Raising a lower bound with T1 and T2 operators, a few at a time: 4 electrons in 4 orbitals of carbonyl ylide

Carbonyl ylide (C₂H₄O, SMILES C=[O+][CH2-], with its heavy atoms numbered from the left). Bond lengths in Å: C1–O, O–C3 1.28; C3–H7 1.07. We keep 4 electrons in 4 localized RHF/def2-SVP orbitals, and freeze the other 20. Filled in the mean field: 1 = σ(C3–H7), 2 = p(C1) − p(C3). Empty: 3 = π*(C1–O–C3), 4 = σ*(C3–H7).

Let a_p and b_p remove an up and a down electron from orbital p, and E_pq = a_p†a_q + b_p†b_q. Then H = Σ h_pq E_pq + ½ Σ (pq|rs) (E_pq E_rs − δ_qr E_ps) is defined by these rounded integrals, with h_pq = h_qp and (pq|rs) = (qp|rs) = (rs|pq). Any others are set to zero. That can drop small repulsion integrals, apart from their mean field, which we add to h. With that and the rounding, this H is only a model of the active space. Energies are in millihartree.
h11 = −2048, h22 = −1252, h33 = −1120, h44 = −1121, h14 = −120, h23 = 248
(11|11) = 712, (11|22) = 328, (11|33) = 333, (11|44) = 647, (22|22) = 374, (22|33) = 383, (22|44) = 323, (33|33) = 447, (33|44) = 333, (44|44) = 643
(12|12) = 23, (13|13) = 18, (14|14) = 152, (23|23) = 133, (24|24) = 13, (34|34) = 13
(11|14) = 12, (11|23) = −134, (22|14) = 61, (33|14) = 68, (44|23) = −129
(12|13) = −20, (12|24) = 14, (12|34) = −14, (13|24) = −13, (13|34) = 13, (14|23) = −38, (24|34) = −13

E₀ is the lowest energy of this finite-basis H for N↑ = 2 up and N↓ = 2 down electrons. Write u_p = a_p†a_p and d_p = b_p†b_p for the occupations. ⟨H⟩ is linear in the moments, the expectation values of normal-ordered products, which make up the reduced density matrices (RDMs). As H is real, we can take the state to be real, so that a product and its adjoint have the same moment. We also average every state over exchanging up and down, so that ⟨d1⟩ = ⟨u1⟩ and so on. Minimizing ⟨H⟩ over all values of the moments that meet a chosen set of necessary conditions is a semidefinite program, and gives a lower bound (the variational 2-RDM method, or bootstrap).

The N-representability conditions that we impose are:
- Sum rules: ⟨(N↑ − 2)X⟩ = ⟨(N↓ − 2)X⟩ = 0, where X is 1, a_p†a_q or b_p†b_q.
- The square O†O has ⟨O†O⟩ ≥ 0 for every real combination O of the operators in a chosen basis, so that their moment matrix ⟨A†B⟩ is positive semidefinite. It has a block for each way of changing N↑ and N↓, up to exchanging them: a†a (with b†b and 1), a†b, aa, ba, a†a†, a†b†, a and a†. Complete blocks give the P (pair), Q (hole pair) and G (particle–hole) conditions.

For a cubic operator O, the three-body terms cancel in the anticommutator {O†, O} = O†O + OO†, which we take as its square. So ⟨{O†, O}⟩ ≥ 0 is one more condition on the same moments (Erdahl). Cubic operators in the basis get blocks of their own, with entries ⟨{A†, B}⟩. The blocks are a†aa (with b†ba) and b†aa, which if complete give the T2 condition, and aaa and baa, which give T1.

This H is small enough to diagonalize, so we do that first. To make a trial state, we take the main kets of the exact lowest state, and optimize and round their amplitudes. This trial state, which we don't normalize, gives an upper bound. In its kets, pq creates the singlet pair a_p†b_q† + a_q†b_p†, and pp creates a_p†b_p†.
ψ = 500|11 22⟩ − 160|11 33⟩ − 42|22 44⟩ + 14|33 44⟩ − 11|12 34⟩ − 3|11 44⟩ − 3|22 33⟩ + 2|14 23⟩ + 2|14 33⟩
Its energy is U ≈ −4306.262, and its correlation energy, counted from its first ket, is 58. The orbitals hold 1.98, 1.81, 0.19 and 0.02 electrons. By the gap we mean U minus the lower bound, and by a gain or loss a rise or fall of the lower bound. We also use E₀ to judge our progress and decide when to stop.

We start with every linear and quadratic operator in the basis. The bound is then −4307.685.

At each step we look for single operators or small groups that would rule out the current minimizer, and shortlist them, mainly by cheap estimates that use ψ. We try each candidate by solving again, and keep the one that raises the bound most per operator. Those that we show or work through are picked afterwards: the winner, and a sample that favours large gains and violations. Choices are made before rounding, and ties or very near ties are broken arbitrarily. Gains, losses and computed bounds follow from the rounded gaps, so a very small gain or loss shows as zero. Moments, matrix entries, weights and other diagnostics are each rounded from unrounded values, so they can disagree in the last digits, or show as zero when small. Numbers are computed in floating point unless they are called proved. Proved bounds are rounded outwards, and the windows between them come from the printed numbers, as do percentages. By the minimizer we mean the optimal moments, taken near their analytic centre if they aren't unique.

The dual solution is a certificate: it writes ⟨H⟩ as the bound plus nonnegative terms, such as weighted squares. A term's slack is its value in ψ, so the slacks add up to the gap and show where the bound, or ψ, falls short. In a tight certificate, an operator's square can therefore have a large weight only if the operator nearly annihilates ψ. A certificate's split into squares isn't unique, so squares that we quote in different places can come from different splits. If a square averages to −v at the minimizer, forcing it up to zero should raise the bound by about kv²/2, where k is its stiffness. A new operator often gains more than that, since it allows other squares too. One extra solve gives the stiffness of every square: 1/k = gᵀ(∇²Φ)⁻¹g, where g is the gradient of that average with respect to the independent moments, and Φ = −μ Σ log det is the interior-point solver's barrier, summed over the blocks and scalar inequalities, at the central path's point with μ = gap/200.

Step 1. The gap is 1.423. We try 22 candidates, and show 9.
Slack in each block or other part of the certificate, leaving out any that rounds to zero: a†a 0.97, a†b 0.16, aa 0.02, ba 0.16, a†a† 0.02, a†b† 0.09.
Terms with most slack, taking at most one from each block: the square of a1†a2 + b1†b2 + 0.92 a3†a4 + 0.92 b3†b4 + … with weight 36 has 0.70.
add | lowest eigenvector of the enlarged matrix | eigenvalue −v | eigenvector's square in ψ | k | kv²/2 | gain
b1†a4a1, b1†a3a2, b2†a3a1 | 0.8 b1†a4a1 + 0.6 b1†a3a2 + 0.1 b2†a3a1 | −0.0013 | 0.00032 | 440000 | 0.37 | 0.596
b1†a4a1, b1†a3a2, b2†a3a1, b2†a4a2, b3†a2a1 | 0.6 b1†a4a1 − 0.6 b2†a4a2 + 0.4 b2†a3a1 + 0.3 b1†a3a2 + … | −0.0024 | 0.00006 | 230000 | 0.66 | 1.034
b1†a4a3, b3†a4a1, b3†a3a2, b4†a3a1, b4†a4a2 | 0.7 b3†a3a2 − 0.6 b4†a4a2 + 0.4 b3†a4a1 + 0.1 b4†a3a1 + … | −0.0025 | 0.00008 | 370000 | 1.2 | 1.068
b1†a4a3, b3†a3a2, b4†a3a1, b4†a4a2 | 0.7 b3†a3a2 − 0.7 b4†a4a2 + 0.1 b4†a3a1 − 0.03 b1†a4a3 | −0.0022 | 0.00003 | 150000 | 0.36 | 0.417
b1a2a1, b4a3a1, b3a4a1, b3a3a2, b4a4a2 | 0.7 b3a4a1 + 0.6 b4a3a1 + 0.4 b3a3a2 − 0.1 b4a4a2 + … | −0.0025 | 0.00008 | 370000 | 1.2 | 1.068
b1a2a1, b4a3a1, b3a4a1, b4a4a2 | 0.7 b3a4a1 + 0.7 b4a3a1 − 0.1 b4a4a2 − 0.03 b1a2a1 | −0.0022 | 0.00003 | 150000 | 0.36 | 0.417
b2a3a1, b1a4a1, b1a3a2, b2a4a2, b3a4a3 | 0.6 b1a3a2 + 0.6 b2a3a1 − 0.4 b2a4a2 + 0.3 b1a4a1 + … | −0.0024 | 0.00006 | 230000 | 0.66 | 1.034
b1a4a1, b1a3a2, b2a4a2 | 0.8 b1a3a2 + 0.6 b1a4a1 − 0.1 b2a4a2 | −0.0013 | 0.00032 | 440000 | 0.37 | 0.596
b1a3a2, b2a4a2 | b1a3a2 − 0.09 b2a4a2 | −0.00085 | 0.00023 | 530000 | 0.19 | 0.204
We keep b1†a4a3, b3†a4a1, b3†a3a2, b4†a3a1 and b4†a4a2. To see why b3†a3a2 and b1†a4a3 go together, note that (b3†a3a2)†|12 34⟩ = −(b1†a4a3)†|11 22⟩. These kets have amplitudes −11 and 500 in ψ, so they cancel in the adjoint of b3†a3a2 − 0.022 b1†a4a3. Its square averages to 0.00041 in ψ, against 0.00087 for b3†a3a2 alone. The new certificate has b1†a4a3 in the square of b3†a3a2 + 0.53 b3†a4a1 − 0.38 b4†a4a2 − 0.03 b1†a4a3 + …, with weight 401, and its cross terms with b1†a4a3 supply −24 of the coefficient −52 of ⟨a1†b2†b4a3⟩ in ⟨H⟩.

Step 2. The gap is 0.355. We try 22 candidates, and show 8.
Terms with most slack: the square of u3 + d3 + u2 − 2 + … with weight 141 has 0.10; the square of a2†b3 + 0.73 a1†b1 + 0.56 a1†b4 − 0.33 a2†b2 + … with weight 68 has 0.09.
The minimizer has ⟨u1d3⟩ = 0.0918 (0.0925 in ψ) and ⟨u3⟩ = 0.0945 (0.0939 in ψ). For A = b1a4a3, B = b3a4a1 and C = b2a4a1,
⟨{A†, A}⟩ = 1 − ⟨u1⟩ − ⟨u3⟩ − ⟨u4⟩ + ⟨u1d3⟩ + ⟨u1d4⟩ + ⟨u3u4⟩ = −0.0002
⟨{A†, B}⟩ = ⟨a1†b3†b1a3⟩ = −0.0008, ⟨{B†, B}⟩ = 1 − ⟨u1⟩ − ⟨u3⟩ − ⟨u4⟩ + ⟨u1u4⟩ + ⟨u1d3⟩ + ⟨u3d4⟩ = 0.0010
⟨{A†, C}⟩ = ⟨a1†b2†b1a3⟩ = 0.0007, ⟨{B†, C}⟩ = −⟨a2†a3⟩ + ⟨d1a2†a3⟩ + ⟨d4a2†a3⟩ = 0, ⟨{C†, C}⟩ = 1 − ⟨u1⟩ − ⟨u2⟩ − ⟨u4⟩ + ⟨u1u4⟩ + ⟨u1d2⟩ + ⟨u2d4⟩ = 0.001
So O = A + 0.4B − 0.3C has ⟨{O†, O}⟩ = −0.0010, against 0.00009 in ψ.
Adding b2a4a1, b3a4a1 and b1a4a3 would give the enlarged matrix the lowest eigenvalue −0.00081, whose eigenvector's square has stiffness 310000, which suggests a gain of 0.10. They gain 0.066, and separately they gain 0.000, 0.000 and 0.016.
Other candidates:
add | eigenvector | −v | in ψ | k | kv²/2 | gain
a2†a4a1, a3†a4a1, b3†b1a4 | 0.9 b3†b1a4 − 0.4 a3†a4a1 + 0.3 a2†a4a1 | −0.00070 | 0.00017 | 320000 | 0.078 | 0.045
b1†a2a1 | 0.8 b1†a2a1 + 0.6 b3†a3a2 + 0.2 b3†a4a1 + 0.03 b4†a3a1 + … | −0.00074 | 0.000009 | 180000 | 0.049 | 0.066
b2†a4a1 | 0.9 b2†a4a1 + 0.3 b4†a4a2 − 0.03 b4†a3a1 + … | −0.00017 | 0.000074 | 320000 | 0.005 | 0.041
b2†a3a2 | b4†a4a2 + 0.3 b2†a3a2 − 0.1 b3†a3a2 − 0.1 b4†a3a1 + … | −0.00011 | 0.00014 | 500000 | 0.003 | 0.007
b4†a4a3 | 0.7 b4†a4a3 − 0.7 b3†a3a2 − 0.2 b3†a4a1 − 0.07 b4†a3a1 + … | −0.00049 | 0.000028 | 110000 | 0.013 | 0.014
b4a4a1 | b4a4a1 | −0.00013 | 0.000065 | 710000 | 0.006 | 0.005
b1a4a3 | b1a4a3 | −0.00023 | 0.000043 | 660000 | 0.017 | 0.016
We keep b1†a2a1, which takes two electrons from σ(C3–H7) and p(C1) − p(C3) and puts one into σ(C3–H7). The new certificate has b1†a2a1 in the square of b4†a4a2 − 0.88 b1†a2a1 − 0.11 b3†a3a2 − 0.08 b4†a3a1 + …, with weight 314, and its cross terms with b1†a2a1 supply −46 of the coefficient −152 of ⟨a1†b3†b2a4⟩ in ⟨H⟩.

Step 3. The gap is 0.289. We try 22 candidates, and show 9.
The minimizer has ⟨a1†b2†b1a3⟩ = 0.0009 (0.0001 in ψ; coefficient −80 in ⟨H⟩, counting every term with this moment) and ⟨u1d3⟩ = 0.0918 (0.0925 in ψ). For A = b1a4a3, B = b2a4a1 and C = b4a4a3,
⟨{A†, A}⟩ = 1 − ⟨u1⟩ − ⟨u3⟩ − ⟨u4⟩ + ⟨u1d3⟩ + ⟨u1d4⟩ + ⟨u3u4⟩ = 0.0001
⟨{A†, B}⟩ = ⟨a1†b2†b1a3⟩ = 0.00089, ⟨{B†, B}⟩ = 1 − ⟨u1⟩ − ⟨u2⟩ − ⟨u4⟩ + ⟨u1u4⟩ + ⟨u1d2⟩ + ⟨u2d4⟩ = 0.0009
⟨{A†, C}⟩ = −⟨a1†a4⟩ + ⟨d3a1†a4⟩ + ⟨d4a1†a4⟩ = 0.001, ⟨{B†, C}⟩ = ⟨a1†b2†b4a3⟩ = 0.021, ⟨{C†, C}⟩ = 1 − ⟨u3⟩ − 2⟨u4⟩ + ⟨u3u4⟩ + ⟨u3d4⟩ + ⟨u4d4⟩ = 0.90
So O = A − 0.8B + 0.02C has ⟨{O†, O}⟩ = −0.0010, against 0.00019 in ψ.
Adding b2a4a1, b1a4a3 and b4a4a3 would give eigenvalue −0.00063 and stiffness 180000, so we expect 0.036. They gain 0.026, though none of them helps alone.
Other candidates:
add | eigenvector | −v | in ψ | k | kv²/2 | gain
b1†b4a1, b2†b3a1, b2†b4a2 | 0.7 b2†b4a2 − 0.7 b1†b4a1 − 0.1 b2†b3a1 | −0.00087 | 0.00056 | 46000 | 0.017 | 0.016
b1†a3a1, b1†a4a2, b2†a3a2 | 0.6 b2†a3a2 − 0.6 b1†a3a1 − 0.4 b3†a3a2 − 0.3 b1†a2a1 + … | −0.0014 | 0.00039 | 90000 | 0.088 | 0.114
b1†a3a1, b2†a3a2, b4†a2a1 | 0.6 b2†a3a2 − 0.5 b1†a3a1 − 0.5 b1†a2a1 − 0.4 b3†a3a2 + … | −0.0012 | 0.00049 | 110000 | 0.079 | 0.094
b2†a3a2 | 0.8 b1†a2a1 − 0.5 b2†a3a2 + 0.2 b3†a3a2 − 0.1 b4†a4a2 + … | −0.00055 | 0.00019 | 230000 | 0.035 | 0.051
b3†a4a3 | b3†a4a3 | −0.000085 | 0.000029 | 510000 | 0.002 | 0.001
b1a3a1, b2a4a1, b1a4a2 | 0.7 b2a4a1 + 0.7 b1a4a2 − 0.1 b1a3a1 | −0.00088 | 0.00053 | 48000 | 0.019 | 0.017
b2a4a1, b1a4a3 | 0.9 b1a4a3 − 0.5 b2a4a1 | −0.00048 | 0.00020 | 210000 | 0.024 | 0.022
b2a4a3 | b2a4a3 | −0.000040 | 0.000029 | 1500000 | 0.001 | 0.001
We keep b2†a3a2, which takes two electrons from p(C1) − p(C3) and π*(C1–O–C3) and puts one into p(C1) − p(C3).

Step 4. The gap is 0.238. We try 23 candidates, and show 9.
Terms with most slack: the square of a2†a3 + b2†b3 + 0.65 u2 − 1.29 + … with weight 112 has 0.09; the square of a1†b4 + 0.71 a4†b4 − 0.56 a2†b2 + 0.55 a1†b1 + … with weight 38 has 0.05.
For A = b1†a2a1, B = b2†a4a1 and C = b4†a3a1,
⟨{A†, A}⟩ = ⟨u1⟩ + ⟨u1u2⟩ − ⟨u1d1⟩ − ⟨u1d2⟩ = 0.00009
⟨{A†, B}⟩ = −⟨a1†b4†b2a2⟩ = 0.00021, ⟨{B†, B}⟩ = ⟨u2⟩ + ⟨u1u4⟩ − ⟨u1d2⟩ − ⟨u2d4⟩ = 0.00013
⟨{A†, C}⟩ = −⟨a1†b3†b2a4⟩ = 0.0021, ⟨{B†, C}⟩ = −⟨a2†b3†b4a4⟩ = 0.0000, ⟨{C†, C}⟩ = ⟨u4⟩ + ⟨u1u3⟩ − ⟨u1d4⟩ − ⟨u3d4⟩ = 0.10
So O = A − 0.8B − 0.02C has ⟨{O†, O}⟩ = −0.00021, against 0.000031 in ψ.
Adding b2†a4a1 would give eigenvalue −0.00026 and stiffness 150000, so we expect 0.005. It gains 0.034.
Other candidates:
add | eigenvector | −v | in ψ | k | kv²/2 | gain
b1†b4a1, b2†b3a1, b2†b4a2 | 0.7 b2†b4a2 − 0.7 b1†b4a1 − 0.1 b2†b3a1 | −0.0015 | 0.00056 | 100000 | 0.11 | 0.030
b1†a3a1 | 0.6 b1†a2a1 − 0.5 b2†a3a2 + 0.4 b1†a3a1 + 0.4 b4†a4a2 + … | −0.00027 | 0.00078 | 230000 | 0.008 | 0.013
b1†a4a1, b2†a3a1, b2†a4a2 | 0.7 b2†a4a2 − 0.7 b1†a4a1 − 0.1 b2†a3a1 | −0.0016 | 0.00052 | 120000 | 0.15 | 0.032
b1†a4a1, b2†a4a2, b3†a2a1 | 0.7 b1†a4a1 − 0.7 b2†a4a2 + 0.04 b3†a2a1 | −0.0011 | 0.0010 | 140000 | 0.085 | 0.020
b1†a4a2 | 0.7 b3†a3a2 − 0.6 b4†a4a2 − 0.4 b2†a3a2 − 0.05 b1†a4a2 + … | −0.000075 | 0.000041 | 4600000 | 0.013 | 0.030
b2†a2a1 | b2†a2a1 | −0.000074 | 0.000029 | 1800000 | 0.005 | 0.005
b4†a4a3 | 0.6 b4†a4a3 − 0.5 b3†a3a2 + 0.4 b4†a4a2 − 0.4 b3†a4a1 + … | −0.000088 | 0.000016 | 240000 | 0.001 | 0.007
b2a3a1, b1a3a2, b2a4a2 | 0.7 b2a3a1 + 0.7 b1a3a2 − 0.1 b2a4a2 | −0.0016 | 0.00052 | 120000 | 0.15 | 0.032
We keep b2†a4a1, which takes two electrons from σ(C3–H7) and σ*(C3–H7) and puts one into p(C1) − p(C3). Since b2†a4a1 takes an electron from the nearly empty σ*(C3–H7), and its adjoint puts an electron into the nearly full σ(C3–H7), both nearly annihilate ψ, and its square averages to only 0.0001 there. The new certificate has b2†a4a1 in the square of b3†a4a1 − 0.42 b4†a4a2 + 0.39 b2†a4a1 + 0.36 b1†a2a1 + …, with weight 637, and its cross terms with b2†a4a1 supply 498 of the coefficient 992 of ⟨a2†a3⟩ in ⟨H⟩.

Step 5. The gap is 0.204. We try 23 candidates, and show 8.
The minimizer has ⟨u2d4⟩ = 0.0052 (0.0068 in ψ) and ⟨u2u4⟩ = 0.0055 (0.0069 in ψ). For A = b4a3a2 and B = b3a4a2,
⟨{A†, A}⟩ = 1 − ⟨u2⟩ − ⟨u3⟩ − ⟨u4⟩ + ⟨u2u3⟩ + ⟨u2d4⟩ + ⟨u3d4⟩ = 0.00086
⟨{A†, B}⟩ = ⟨a3†b4†b3a4⟩ = 0.001112, ⟨{B†, B}⟩ = 1 − ⟨u2⟩ − ⟨u3⟩ − ⟨u4⟩ + ⟨u2u4⟩ + ⟨u2d3⟩ + ⟨u3d4⟩ = 0.00130
So O = A − 0.8B has ⟨{O†, O}⟩ = −0.000087, against 0.0000026 in ψ.
Adding b4a3a2 and b3a4a2 would give eigenvalue −0.000055 and stiffness 7100000, so we expect 0.011. They gain 0.008, though neither helps alone.
Other candidates:
add | eigenvector | −v | in ψ | k | kv²/2 | gain
b1†b4a1, b2†b3a1, b2†b4a2 | 0.7 b2†b4a2 − 0.7 b1†b4a1 − 0.1 b2†b3a1 | −0.0016 | 0.00056 | 120000 | 0.15 | 0.032
b1†a3a1 | 0.6 b2†a3a2 − 0.5 b2†a4a1 − 0.5 b1†a3a1 − 0.3 b1†a2a1 + … | −0.00041 | 0.00077 | 320000 | 0.027 | 0.028
b1†a4a1, b2†a3a1, b2†a4a2 | 0.7 b1†a4a1 − 0.7 b2†a4a2 + 0.1 b2†a3a1 | −0.0017 | 0.00052 | 130000 | 0.19 | 0.033
b4†a4a3 | 0.7 b4†a4a3 − 0.6 b3†a4a1 + 0.3 b2†a4a1 − 0.3 b3†a3a2 + … | −0.00011 | 0.000018 | 540000 | 0.003 | 0.015
b1a3a1, b2a4a1, b1a4a2 | 0.7 b2a4a1 + 0.7 b1a4a2 − 0.1 b1a3a1 | −0.0016 | 0.00053 | 130000 | 0.17 | 0.032
b2a3a1, b1a3a2, b2a4a2 | 0.7 b1a3a2 + 0.7 b2a3a1 − 0.1 b2a4a2 | −0.0017 | 0.00052 | 130000 | 0.19 | 0.033
b2a3a1, b1a3a2, b3a4a3 | 0.7 b1a3a2 + 0.7 b2a3a1 + 0.04 b3a4a3 | −0.0011 | 0.0010 | 170000 | 0.10 | 0.021
We keep b1†a3a1, which takes two electrons from σ(C3–H7) and π*(C1–O–C3) and puts one into σ(C3–H7).

Step 6. The gap is 0.176. We try 22 candidates, and show 8.
Slack by part: a†a 0.107, a†b 0.022, ba 0.007, a†b† 0.022, b†aa 0.018.
Terms with most slack: the square of a2†a3 + b2†b3 − 0.45 a1†a4 − 0.45 b1†b4 + … with weight 105 has 0.072.
(a) The minimizer has ⟨a1†b2†b1a2⟩ = 0 (0.0010 in ψ; coefficient 46 in ⟨H⟩). For A = b2†b3a2, B = b1†b3a1 and C = b1†b4a2,
⟨{A†, A}⟩ = ⟨u2⟩ − ⟨u2u3⟩ − ⟨u2d2⟩ + ⟨u2d3⟩ = 0.0012
⟨{A†, B}⟩ = −⟨a1†b2†b1a2⟩ = 0.00001, ⟨{B†, B}⟩ = ⟨u1⟩ − ⟨u1u3⟩ − ⟨u1d1⟩ + ⟨u1d3⟩ = 0.0009
⟨{A†, C}⟩ = −⟨a1†a3†a4a2⟩ = −0.0101, ⟨{B†, C}⟩ = ⟨a1†b3†b4a2⟩ = 0.0079, ⟨{C†, C}⟩ = ⟨u1⟩ − ⟨u1u4⟩ − ⟨u1d2⟩ + ⟨u2d4⟩ = 0.098
So O = A − 0.9B + 0.2C has ⟨{O†, O}⟩ = −0.0011, against 0.0011 in ψ.
Adding b1†b3a1, b1†b4a2 and b2†b3a2 would give eigenvalue −0.00059 and stiffness 63000, so we expect 0.011. They gain 0.008, though none of them helps alone.
(b) The minimizer has ⟨a1†b2†b1a2⟩ = 0 (0.0010 in ψ; coefficient 46 in ⟨H⟩). For A = b2†a3a2, B = b1†a3a1 and C = b1†a4a2,
⟨{A†, A}⟩ = ⟨u2⟩ + ⟨u2u3⟩ − ⟨u2d2⟩ − ⟨u2d3⟩ = 0.0008
⟨{A†, B}⟩ = −⟨a1†b2†b1a2⟩ = 0.00001, ⟨{B†, B}⟩ = ⟨u1⟩ + ⟨u1u3⟩ − ⟨u1d1⟩ − ⟨u1d3⟩ = 0.0014
⟨{A†, C}⟩ = −⟨a1†b3†b4a2⟩ = −0.0079, ⟨{B†, C}⟩ = ⟨a1†a3†a4a2⟩ = 0.0101, ⟨{C†, C}⟩ = ⟨u1⟩ − ⟨u1d2⟩ − ⟨u1d4⟩ + ⟨u2u4⟩ = 0.098
So O = A − 0.9B + 0.2C has ⟨{O†, O}⟩ = −0.0010, against 0.0011 in ψ.
Adding b1†a4a2 would give eigenvalue −0.00061 and stiffness 62000, so we expect 0.012. It gains 0.021.
(c) For A = b2†a2a1,
⟨{A†, A}⟩ = ⟨u2⟩ + ⟨u1u2⟩ − ⟨u1d2⟩ − ⟨u2d2⟩ = −0.000065
So O = A has ⟨{O†, O}⟩ = −0.000065, against 0.000029 in ψ.
Adding b2†a2a1 would give eigenvalue −0.000065 and stiffness 2600000, so we expect 0.005. It gains 0.004.
Gains from other candidates: b3†a4a3 → 0.001; b4†a2a1 → 0.016; b3a2a1 → 0.001; b2a3a1, b1a3a2 and b2a4a2 → 0.008; b4a3a2 and b3a4a2 → 0.011.
We keep b1†a4a2, which takes two electrons from p(C1) − p(C3) and σ*(C3–H7) and puts one into σ(C3–H7). The new certificate has b1†a4a2 in the square of b4†a4a2 + 0.74 b1†a2a1 − 0.72 b3†a3a2 + 0.05 b1†a4a2 + …, with weight 276, and its cross terms with b1†a4a2 supply 19 of the coefficient 48 of ⟨d1a1†a4⟩ in ⟨H⟩.

Step 7. The gap is 0.155. We try 22 candidates, and show 10.
(a) For A = b3a2a1, B = b2a3a1 and C = b2a4a2,
⟨{A†, A}⟩ = 1 − ⟨u1⟩ − ⟨u2⟩ − ⟨u3⟩ + ⟨u1u2⟩ + ⟨u1d3⟩ + ⟨u2d3⟩ = −0.00005
⟨{A†, B}⟩ = ⟨a2†b3†b2a3⟩ = 0.00007, ⟨{B†, B}⟩ = 1 − ⟨u1⟩ − ⟨u2⟩ − ⟨u3⟩ + ⟨u1u3⟩ + ⟨u1d2⟩ + ⟨u2d3⟩ = 0.0012
⟨{A†, C}⟩ = −⟨a1†b3†b2a4⟩ = 0.0020, ⟨{B†, C}⟩ = ⟨a1†a3†a4a2⟩ = 0.0100, ⟨{C†, C}⟩ = 1 − 2⟨u2⟩ − ⟨u4⟩ + ⟨u2u4⟩ + ⟨u2d2⟩ + ⟨u2d4⟩ = 0.099
So O = A + 0.4B − 0.06C has ⟨{O†, O}⟩ = −0.00017, against 0.00010 in ψ.
Adding b3a2a1, b2a3a1 and b2a4a2 would give eigenvalue −0.00013 and stiffness 5400000, so we expect 0.046. They gain 0.038, and separately they gain 0.003, 0.000 and 0.000.
(b) For A = b2†a2a1,
⟨{A†, A}⟩ = ⟨u2⟩ + ⟨u1u2⟩ − ⟨u1d2⟩ − ⟨u2d2⟩ = −0.000063
So O = A has ⟨{O†, O}⟩ = −0.000063, against 0.000029 in ψ.
Adding b2†a2a1 would give eigenvalue −0.000063 and stiffness 3500000, so we expect 0.007. It gains 0.005.
(c) The minimizer has ⟨a1†b2†b1a2⟩ = 0.00069 (0.00103 in ψ; coefficient 46 in ⟨H⟩) and ⟨u1d3⟩ = 0.0929 (0.0925 in ψ). For A = b2†a3a2, B = b1†a3a1, C = b1†a4a2 and D = b4†a2a1,
⟨{A†, A}⟩ = ⟨u2⟩ + ⟨u2u3⟩ − ⟨u2d2⟩ − ⟨u2d3⟩ = 0.00081
⟨{A†, B}⟩ = −⟨a1†b2†b1a2⟩ = −0.00069, ⟨{B†, B}⟩ = ⟨u1⟩ + ⟨u1u3⟩ − ⟨u1d1⟩ − ⟨u1d3⟩ = 0.00137
⟨{A†, C}⟩ = −⟨a1†b3†b4a2⟩ = −0.0079, ⟨{B†, C}⟩ = ⟨a1†a3†a4a2⟩ = 0.0100, ⟨{C†, C}⟩ = ⟨u1⟩ − ⟨u1d2⟩ − ⟨u1d4⟩ + ⟨u2u4⟩ = 0.099
⟨{A†, D}⟩ = ⟨a1†b2†b4a3⟩ = 0.0199, ⟨{B†, D}⟩ = −⟨a1†b2†b3a4⟩ = −0.0254, ⟨{C†, D}⟩ = ⟨a1†b1†b4a4⟩ = −0.084, ⟨{D†, D}⟩ = ⟨u4⟩ + ⟨u1u2⟩ − ⟨u1d4⟩ − ⟨u2d4⟩ = 0.90
So O = A − 0.9B + 0.14C − 0.04D has ⟨{O†, O}⟩ = −0.00067, against 0.000048 in ψ.
Adding b4†a2a1 would give eigenvalue −0.00039 and stiffness 470000, so we expect 0.036. It gains 0.020.
Gains from other candidates: b2†a2a1 and b4†a4a1 → 0.009; b2†a3a1, b2†a4a2 and b3†a4a3 → 0.038; b3†a4a3 → 0.003; b4†a4a3 → 0.004; b3a2a1 → 0.003; b3a2a1 and b1a3a2 → 0.008; b3a3a1 and b2a4a3 → 0.009.
We keep b4†a2a1, which takes two electrons from σ(C3–H7) and p(C1) − p(C3) and puts one into σ*(C3–H7).

Step 8. The gap is 0.135. We try 22 candidates, and show 10.
add | eigenvector | −v | in ψ | k | kv²/2 | gain
a1†a3a2, b1†b3a2, b1†b2a3 | 0.8 b1†b3a2 + 0.5 a1†a3a2 + 0.4 b1†b2a3 | −0.00011 | 0.000065 | 4900000 | 0.030 | 0.025
a1†a3a2, b1†b3a2, b1†b2a3, b4†b3a3 | 0.8 b1†b3a2 + 0.5 b1†b2a3 + 0.4 a1†a3a2 − 0.03 b4†b3a3 | −0.00014 | 0.000090 | 3900000 | 0.038 | 0.030
b2†a2a1 | b2†a2a1 | −0.000069 | 0.000029 | 4800000 | 0.011 | 0.007
b2†a2a1, b3†a3a1, b3†a4a2 | b2†a2a1 − 0.3 b3†a3a1 + 0.05 b3†a4a2 | −0.00015 | 0.000067 | 6300000 | 0.071 | 0.042
b2†a3a1, b2†a4a2, b3†a2a1, b3†a4a3 | 0.8 b3†a4a3 − 0.6 b2†a4a2 + 0.2 b2†a3a1 − 0.05 b3†a2a1 | −0.00024 | 0.000007 | 4700000 | 0.14 | 0.060
b2†a3a1, b2†a4a2, b3†a4a3 | b3†a4a3 − 0.3 b2†a4a2 + 0.05 b2†a3a1 | −0.00015 | 0.000068 | 8100000 | 0.091 | 0.042
b2†a3a1, b3†a4a3 | b3†a4a3 + 0.021 b2†a3a1 | −0.00011 | 0.000011 | 2600000 | 0.016 | 0.011
b3a2a1, b2a3a1, b2a4a2, b3a4a3 | 0.8 b3a2a1 + 0.6 b2a3a1 − 0.2 b2a4a2 − 0.05 b3a4a3 | −0.00024 | 0.000007 | 4700000 | 0.14 | 0.060
b3a2a1, b1a3a2 | b3a2a1 − 0.2 b1a3a2 | −0.00012 | 0.000003 | 2600000 | 0.019 | 0.013
b2a4a3 | b2a4a3 | −0.000069 | 0.000029 | 4800000 | 0.011 | 0.007
We keep b2†a3a1, b2†a4a2, b3†a2a1 and b3†a4a3.

With 15 operators added, the bound is −4306.337 and the gap is 0.075. We stop here, because little is left to gain in this way.

To judge what completing one block would gain, we can add up kv²/2 over the negative eigenvectors that it would have at the last minimizer:
block | lowest eigenvalue | Σ kv²/2 | gain
a†aa | −0.00038 | 0.065 | 0.060
b†aa | −0.00015 | 0.009 | 0.017
aaa | 0 | 0 | 0.000
baa | −0.00015 | 0.009 | 0.017
Completing every cubic block would leave a gap of 0.015.

To see which of the first 7 choices still matter, we take each out of the final basis in turn:
operators | gain when added | loss if removed now
b1†a4a3, b3†a4a1, b3†a3a2, b4†a3a1, b4†a4a2 | 1.068 | 0.228
b1†a2a1 | 0.066 | 0.020
b2†a3a2 | 0.051 | 0.029
b2†a4a1 | 0.034 | 0.001
b1†a3a1 | 0.028 | 0.012
b1†a4a2 | 0.021 | 0.020
b4†a2a1 | 0.020 | 0.018

The sum-of-squares certificate for the conditions that we chose, rounded to rational numbers and verified in exact arithmetic, proves E₀ ≥ −4306.338. These are some of its main squares:
weight | operator | slack
796 | a1†b1† + 0.08 a4†b4† + … | 0.003
362 | a2†b2† + 0.32 a3†b3† + … | 0.014
268 | b1†b4 + 0.95 a1†a4 − 0.22 b2†b3 − 0.38 + … | 0.024
371 | b2†a3a2 − 0.87 b3†a3a2 − 0.26 b2†a4a1 + 0.11 b4†a4a2 + … | 0.0001
343 | b1†a3a1 − 0.79 b4†a4a2 + 0.13 b2†a4a1 + 0.09 b3†a3a2 + … | 0.001
300 | b3†a4a3 − 0.35 b2†a4a2 + 0.14 b2†a3a1 − 0.03 b3†a2a1 | 0.001
Note that a1†b1†|22 44⟩ = a4†b4†|11 22⟩. These kets have amplitudes −42 and 500 in ψ, so they cancel in a1†b1† + 0.084 a4†b4†. Its square averages to 0.000034 in ψ, against 0.0071 for a1†b1† alone.
Note that a2†b2†|11 33⟩ = a3†b3†|11 22⟩. These kets have amplitudes −160 and 500 in ψ, so they cancel in a2†b2† + 0.32 a3†b3†. Its square averages to 0.00007 in ψ, against 0.093 for a2†b2† alone.
Since b1†b4 puts an electron into the nearly full σ(C3–H7), it nearly annihilates ψ, and its square averages to only 0.0077 there.

With the trial state, we have proved −4306.338 ≤ E₀ ≤ −4306.262, a window of 0.076, or 0.13% of ψ's correlation energy. Our earlier diagonalization gave E₀ ≈ −4306.271, so the lower bound is off by 0.067 and the upper by 0.009.